Stretching zero-point energy of 2-thiazoline

Consider the 5 bonds to hydrogen of 2-thiazoline (SMILES C1=NCCS1), leaving out all other motion: 1 is C–H (1.097 Å, a = 1.92 Å⁻¹); 2 is C–H (1.102 Å, a = 1.96 Å⁻¹); 3 is C–H (1.106 Å, a = 1.98 Å⁻¹); 4 is C–H (1.101 Å, a = 1.97 Å⁻¹); 5 is C–H (1.098 Å, a = 1.95 Å⁻¹). With Δrᵢ a bond's extension and aᵢ its Morse parameter, let xᵢ = aᵢΔrᵢ ∈ ℝ, pᵢ = −i∂/∂xᵢ and yᵢ = 1 − exp(−xᵢ). Wilson's kinetic matrix and B3LYP/def2-SVP force constants, rounded and without couplings under 0.4%, give symmetric matrices g and f. In cm⁻¹, H = p·gp + y·fy, with

p·gp = 66.8p₁² + 69.7p₂² + 71.1p₃² + 70.4p₄² + 68.9p₅² − 3.1p₂p₃ − 3.4p₄p₅,
y·fy = 37600y₁² + 34300y₂² + 32600y₃² + 34000y₄² + 35500y₅² + 650y₂y₃ + 480y₄y₅.

Bound its lowest eigenvalue E. All claims are about this model, not about experiment.

Bounds, including any figure marked "at least", are rounded outwards (lower ones down, upper ones up); within lower bounds, ε and d·η/2 are rounded up, and the bonds' energies down, while the full N is shrunk slightly. The percentages below come from the printed numbers.

Uncoupled, each bond would be a Morse oscillator with energy √(gᵢᵢfᵢᵢ) − gᵢᵢ/4, in all 1568.1281 + 1528.7671 + 1504.6770 + 1529.5264 + 1546.7283 = 7677.8269. Since |2gᵢⱼpᵢpⱼ| ≤ ε(gᵢᵢpᵢ² + gⱼⱼpⱼ²) for ε = |gᵢⱼ|/√(gᵢᵢgⱼⱼ), and likewise for f, paying for the cross terms leaves the shares (1, 0.977, 0.977, 0.975, 0.975) of the gᵢᵢ and (1, 0.99, 0.99, 0.993, 0.993) of the fᵢᵢ. So E ≥ 1568.12 + 1503.62 + 1479.93 + 1505.14 + 1522.07 = 7578.88, and with one quantum in bond 3 the next level is at least 10434.55.

Completing a square with any vector field F(x) gives p·gp ≥ div F − F·g⁻¹F. Take F = N(y − η) for a matrix N with diagonal d, so that div F = Σdᵢ(1 − yᵢ), and put η = f⁻¹d/2. What remains is a quadratic form, and

E ≥ tr N − d·η/2 whenever f − Nᵀg⁻¹N ⪰ 0.

For N = diag(1584.8, 1536.5, 1512.8, 1533.3, 1550.1) that matrix has the pivots 1.33, 412, 3.69, 585, 3.30, and E ≥ 7717.5 − 85.10. The choice N = √(gf) makes the matrix vanish. Its trace is half the sum of the harmonic frequencies 3037.9, 3078.7, 3098.6, 3142.7, 3169.7, which before their rounding is at least 7763.7839. It has d = (1584.83, 1546.00, 1522.26, 1546.93, 1563.76) and η = (0.0211, 0.0223, 0.0231, 0.0226, 0.0219), whose unrounded values give d·η/2 ≤ 86.1301. A rounded version that passes the test exactly is N = [1584.82, 0, 0, 0, 0; 0, 1545.99, −9.09, 0, 0; 0, −9.8, 1522.25, 0, 0; 0, 0, 0, 1546.93, −13.97; 0, 0, 0, −13.27, 1563.76], which gives 7677.620.

From above, take the product of exp(−bᵢ(1 − mᵢ)xᵢ + bᵢyᵢ), with b = (23.72, 22.18, 21.41, 21.98, 22.7) and means ⟨y⟩ = m = (0.0211, 0.0223, 0.0231, 0.0226, 0.0219). Its energy is 3795.910 (kinetic) + 3796.338 (variances) + 86.157 (m·fm). Ritz's method multiplies it by polynomials in y. Each distance below is to the best opposite bound, 7677.659807 or 7677.659808, relative to the anharmonic correction 86.1301.

method | bound | distance | time
N diagonal | ≥ 7632.40 | 53% | 30 ms
N on bonds that meet (9 entries) | ≥ 7677.6538 | 0.0070% | 20 ms
N full (25 entries) | ≥ 7677.6538 | 0.0070% | 6 ms
degree 0 (1 function) | ≤ 7678.41 | 0.87% | 20 ms
degree 2 (21 functions) | ≤ 7677.672 | 0.014% | 30 ms
degree 4 (126 functions) | ≤ 7677.659819 | 1.4×10⁻⁵% | 40 ms
degree 6 (462 functions) | ≤ 7677.659808 | 1.2×10⁻⁶% | 50 ms

Temple's inequality, with the variance 0.0009333 at degree 6 and the next level's bound 10434.55, gives E ≥ 7677.659807. That beats the full N. So 7677.659807 ≤ E ≤ 7677.659808 for 2-thiazoline, and the uncoupled value is too high by at least 0.16.

Forcing some entries of N to zero, and maximizing its trace again, shows what the 5 kinds of pair with the largest |NᵢⱼNⱼᵢ| are worth; the loss is the fall in the lower bound. Couplings are relative to the geometric mean of the diagonal, and the correlation of the y's is the Ritz state's.

pairs | bonds | in g | in f | correlation | loss
(4,5) | C–H, C–H | −0.024 | 0.007 | −0.016 | 27
(2,3) | C–H, C–H | −0.022 | 0.010 | −0.016 | 18
(1,2) | C–H, C–H | 0 | 0 | 0.000 | <0.3
(1,3) | C–H, C–H | 0 | 0 | 0.000 | <0.3
(1,4) | C–H, C–H | 0 | 0 | 0.000 | <0.3

For other masses, recalculate the full N, and the Ritz value at degree 6 with b and m adapted to the new g. A deuteron on bond 1 makes g₁₁ = 35.99 and 7263.8099 ≤ E ≤ 7263.8159. A deuteron on bond 2 makes g₂₂ = 37.6 and 7274.9124 ≤ E ≤ 7274.9187. A deuteron on bond 3 makes g₃₃ = 38.34 and 7281.1599 ≤ E ≤ 7281.1662. A deuteron on bond 4 makes g₄₄ = 37.97 and 7274.6371 ≤ E ≤ 7274.6435. A deuteron on bond 5 makes g₅₅ = 37.12 and 7269.3706 ≤ E ≤ 7269.3771. In this model deuterium therefore prefers bond 1 (C–H), by at least 5.5 cm⁻¹.

Gaps and ratios use the printed bounds unless stated. Intermediate decimals and uncertified values are each rounded from full precision. The final lower bound is from Temple's inequality. The rounded N that is printed proves less.